Lehmann's bounds on two ¹Σg⁺ levels of two electrons on four charges 2/3 (line with spacings R, 3R/2 and R, R = 2.5 bohr)

Two electrons move in the continuum around fixed point charges: X(1), X(2), X(3) and X(4) lie on a line in that order, with spacings R, 3R/2 and R, where R = 2.5. In atomic units Ĥ = h₁ + h₂ + 1/r₁₂, with h = −∇²/2 − (2/3)/r_X(1) − (2/3)/r_X(2) − (2/3)/r_X(3) − (2/3)/r_X(4). Energies omit the Coulomb energy among the centres, 2·(4/9)/2.5 + (4/9)/3.75 + 2·(4/9)/6.25 + (4/9)/8.75 ≈ 0.667. The point group is D∞h, of whose rotations about the z axis only multiples of 45° are used to sort the states. In the sector ¹Σg⁺ (totally symmetric), the levels are E₀ ≤ E₁ ≤ …, with each multiplet counted once. Enclose the lowest few together.

Energy bounds are rounded outwards (lower ones and ρ down, upper ones up), and certified gaps are rounded up. The height above E₀ and its percentage come from the printed bounds.

The states of h below −0.196 are counted by the eigenvalues above 1 of its Birman–Schwinger kernel. Expanding that in 1540 Sturmians, with a bound on the rest, shows that eigenvalue number 24 is at most 0.969, so there are only 23: 5×σg + 4×σu + 3×πu + 2×πg + δg + δu. Gaussian orbitals |i⟩ approximate those, and πu + σg + σu + πg more allow for correlation. Bounds on their residuals prove h ≥ Σ eᵢ|i⟩⟨i| − 0.196(1 − P), where P projects on all 29. These are the main ones used below, with their radius about the centre of charge, their mean inverse distance from each kind of centre (which shows where they sit) and their e:

orbital | √⟨r²⟩ | ⟨1/r_X(1)⟩ | ⟨1/r_X(2)⟩ | e
1σg | 2.99 | 0.31 | 0.50 | −0.8018
1σu | 3.65 | 0.38 | 0.44 | −0.7357
2σg | 4.33 | 0.40 | 0.32 | −0.5454
2σu | 4.9 | 0.34 | 0.37 | −0.4285
3σg | 5.6 | 0.18 | 0.24 | −0.3556
4σg | 8.2 | 0.18 | 0.17 | −0.2543

Without repulsion a configuration has its bare energy, the sum of its e. A state with an electron outside P is only known to lie above −0.8018 − 0.196 = −0.9978, a ceiling on every bound from these orbitals. Bazley's projection restores part of the repulsion: by Cauchy–Schwarz, 1/r₁₂ is at least the operator that is (Q r₁₂ Q)⁻¹ on a set Q of configurations and 0 elsewhere, so that replacement lowers every level.

Alone in Q, a configuration is lifted by 1/⟨r₁₂⟩, which is less than its true ⟨1/r₁₂⟩, while the others stay at their bare energies. The lowest few are:

sector | configuration | bare | ⟨r₁₂⟩ | bare + 1/⟨r₁₂⟩ | ⟨1/r₁₂⟩
¹Σg⁺ | (1σg)² | −0.8018 − 0.8018 = −1.6036 | 3.791 | −1.34 | 0.365
¹Σg⁺ | (1σu)² | −0.7357 − 0.7357 = −1.4714 | 4.530 | −1.25 | 0.341
¹Σg⁺ | 1σg 2σg | −0.8018 − 0.5454 = −1.3472 | 4.486 | −1.12 | 0.351
¹Σg⁺ | 1σu 2σu | −0.7357 − 0.4285 = −1.1642 | 5.093 | −0.97 | 0.342
¹Σg⁺ | 1σg 3σg | −0.8018 − 0.3556 = −1.1574 | 5.919 | −0.99 | 0.221
¹Σg⁺ | (2σg)² | −0.5454 − 0.5454 = −1.0908 | 5.366 | −0.90 | 0.290
¹Σg⁺ | 1σg 4σg | −0.8018 − 0.2543 = −1.0561 | 8.019 | −0.93 | 0.173

That projection supplies a ρ ≤ Eₙ. Take the lowest n Ritz functions ψ of K correlated Gaussians, with upper bounds λ and residuals r = (Ĥ − λ)ψ. If their matrix of (Ĥ − x)(Ĥ − ρ) has k negative eigenvalues, then at least k levels lie between x and ρ, so Eₙ₋ₖ > x. That is Lehmann's bound. Even with half its kinetic energy, h is certified to stay above −1.12. So with T the electrons' kinetic energy and any s > 0, Ĥ + c ≥ (T + s)/2 for c = 2.24 + s/2. Dividing the product by Ĥ + c gives a weighted bound, in which (ρ + c)μ takes the place of ‖r‖² when x is near λ, for a certified μ ≥ 2⟨r|(T + s)⁻¹|r⟩. For comparison, "one by one" estimates the gap from applying that to single functions from the top down, each taking as its ρ the better of the result for the level above and Bazley's bound on it.

¹Σg⁺ has 6·7/2 (σg⊗σg) + 5·6/2 (σu⊗σu) + 4·5/2 (πu⊗πu) + 3·4/2 (πg⊗πg) + 1·2/2 (δg⊗δg) + 1·2/2 (δu⊗δu) = 54 configurations. With Q made from the lowest orbitals:

orbitals | size of Q | E₀ ≥ | E₁ ≥ | E₂ ≥
1 | 1 | −1.4714 | −1.3472 | −1.3399
2 | 2 | −1.3652 | −1.3472 | −1.1642
3 | 4 | −1.3641 | −1.1684 | −1.1642
5 | 5 | −1.3635 | −1.1670 | −1.1642
7 | 10 | −1.3625 | −1.1658 | −1.0718
12 | 15 | −1.3624 | −1.1647 | −1.0709
23 | 36 | −1.3620 | −1.1630 | −1.0688
26 | 46 | −1.3615 | −1.1613 | −1.0675
29 | 54 | −1.3614 | −1.1598 | −1.0668

Take n = 2, ρ = −1.067, s = 0.5 and c = 2.49. In brackets is each Ritz value's gap to its weighted lower bound, with both rounded outwards:

K | λ₀ | λ₁ | seconds
8 | −1.347 (0.228) | −1.133 (0.330) | 0.5
16 | −1.3571 (0.0291) | −1.146 (0.163) | 1.0
32 | −1.3593 (0.0065) | −1.1501 (0.0367) | 2.4
64 | −1.35978 (0.00088) | −1.1509 (0.0060) | 6.8
128 | −1.35984 (0.00011) | −1.15112 (0.00059) | 21
256 | −1.3598479 (0.0000087) | −1.151133 (0.000057) | 80

At K = 256, the certified gaps compare with the estimates from the matrix's diagonal alone:

level | ‖r‖²/(ρ − λ) | unweighted gap | μ(ρ + c)/(ρ − λ) | weighted gap | one by one
E₀ | 0.00325/0.2928479 ≈ 0.011 | 0.012 | 1.77×10⁻⁶·1.423/0.2928479 ≈ 8.6×10⁻⁶ | 0.0000087 | 1.1×10⁻⁵
E₁ | 0.00370/0.084133 ≈ 0.044 | 0.045 | 3.27×10⁻⁶·1.423/0.084133 ≈ 5.5×10⁻⁵ | 0.000057 | 5.5×10⁻⁵

level | leading configurations (uncertified) | best enclosure | height above E₀
E₀ | (1σg)² 62%, (1σu)² 30% | [−1.3598566, −1.3598479] | —
E₁ | (1σu)² 36%, (1σg)² 27% | [−1.151190, −1.151133] | [0.2086579, 0.2087236] (±0.016%)